Exactly solvable pieces for the spin-3/2 Heisenberg model on a 1/4-depleted square lattice, J = (1, 1/2)

Spins 3/2 sit on an infinite square lattice with 1/4 of its sites removed. Its 2D cell has six sites (A1, A2, B1, B2, C1, C2), and B1(0,−1) is B1 shifted by (0,−1) cells. Each cell's eight bonds form two symmetry classes:
class 1, J₁ = 1: A1–B1, A1–B2, A2–B1(0,−1), A2–B2(−1,−1) (making chains)
class 2, J₂ = 1/2: A1–C1, A1–C2, A2–C1, A2–C2 (making squares)
H = Σ J Sᵢ·Sⱼ counts each bond once, with ħ = 1. Bound the ground-state energy per site, e.

Decimal bounds are rounded outwards (lower ones down, upper ones up). Gaps and percentages come from the printed numbers.

Let cₖ be the mean of ⟨S·S⟩ over class k. The classes have 2/3 and 2/3 bonds per site, so e = (2/3)c₁ + (1/3)c₂. An operator inequality on a small piece, averaged over its symmetry copies, constrains c₁ and c₂ in any state. Minimizing e under such constraints gives a lower bound. A piece's sites are numbered as listed, and a sum of spins shares its letter with its quantum number.

Single bonds allow −15/4 ≤ c₁, c₂ ≤ 9/4, so e ≥ −15/4, with the optimum c = (−15/4, −15/4).

Stars.
(a) On the three-arm star {A1, B1, B2, C1}, K = S₂+S₃+S₄ and T = S₁+K give S₁·K = (1/2)T(T+1) − (1/2)K(K+1) − 15/8, with minimum −33/4 at (K, T) = (9/2, 3) (next −27/4 at (7/2, 2), then −21/4 at (5/2, 1)). Its bonds 1–2, 1–3 (class 1) and 1–4 (class 2) give 2c₁ + c₂ ≥ −33/4, which the last optimum's −45/4 violates.
By (a), e = (1/3)(2c₁ + c₂) ≥ −11/4, now at c = (−3, −9/4).

Complete multipartite pieces.
(b) On the square {A1, A2, C1, C2} (opposite corners first), K = S₁+S₂, L = S₃+S₄ and T = K+L give K·L = (1/2)T(T+1) − (1/2)L(L+1) − (1/2)K(K+1), with minimum −12 at (K, L, T) = (3, 3, 0) (next −11 at (3, 3, 1)). Its four bonds of class 2 give 4c₂ ≥ −12, which the last optimum's −9 satisfies.
They gain nothing, as c = (−3, −9/4) still satisfies the one inequality kept for these pieces.

Trial states give upper bounds.
Put B1, B2, C1 and C2 down and A1 and A2 up in every cell. Then 4 of 4 and 4 of 4 bonds are antiparallel, so c = (−9/4, −9/4) and e ≤ −9/4 = −2.25.
On each antiparallel bond, with i up and j down, now apply exp(−2iθ SˣᵢSʸⱼ), and write s = sin θ, u = cos θ. These gates commute, and a partner of spin S shortens a site's mean spin by u^(2S). Summing 2S over a site's partners gives m = 12 (A1, A2) and 6 (B1, B2, C1, C2). With g = uᵐ⁻¹, a gated bond's ⟨S·S⟩ is multiplied by gᵢgⱼ + s(gᵢ + gⱼ):
  c₁ = −(9/4)u¹⁶ − (9/4)su⁵ − (9/4)su¹¹
  c₂ = −(9/4)u¹⁶ − (9/4)su⁵ − (9/4)su¹¹
At s = 0.12, c ≈ (−2.51318, −2.51318) and e ≤ −2.5131.

Each row keeps the pieces above it, except in the last column. Gaps run from the exact fractions above to the −2.5131 of the gated state, relative to its magnitude.
pieces added | inequalities kept for these pieces (the strongest for each left side) | e ≥ | gap | e ≥ from these and single bonds
single bonds | 4 | −3.7500 | 49% | −3.7500
stars | 5 | −2.7500 | 9.4% | −2.7500
complete multipartite pieces | 1 | −2.7500 | 9.4% | −3.5000
The last column also rests on:
  for complete multipartite pieces, e = (2/3)c₁ + (1/12)(4c₂) ≥ −5/2 − 1 = −7/2
Of the inequalities kept in all rows together, four aren't printed above, as no bound in the table needs them.

So −2.7500 ≤ e ≤ −2.5131. With e ≤ −2.5131, the inequalities above force c₁ ≤ −2.269; −3.000 ≤ c₂ ≤ −0.039. Separable pairs have c₁ ≥ −9/4, so there are entangled bonds in class 1.

Varying J₂ alone also uses:
  2c₁ ≥ −6, from equal weights on the two-arm star {A1, B1, B2}
  2c₁ + 2c₂ ≥ −21/2, from equal weights on the four-arm star {A1, B1, B2, C1, C2}
The bound is then a broken line:
J₂ | optimal c | e ≥
0 to 1 | (−3, −9/4) | −2 − (3/2)J₂
1 to 2 | (−9/4, −3) | −3/2 − 2J₂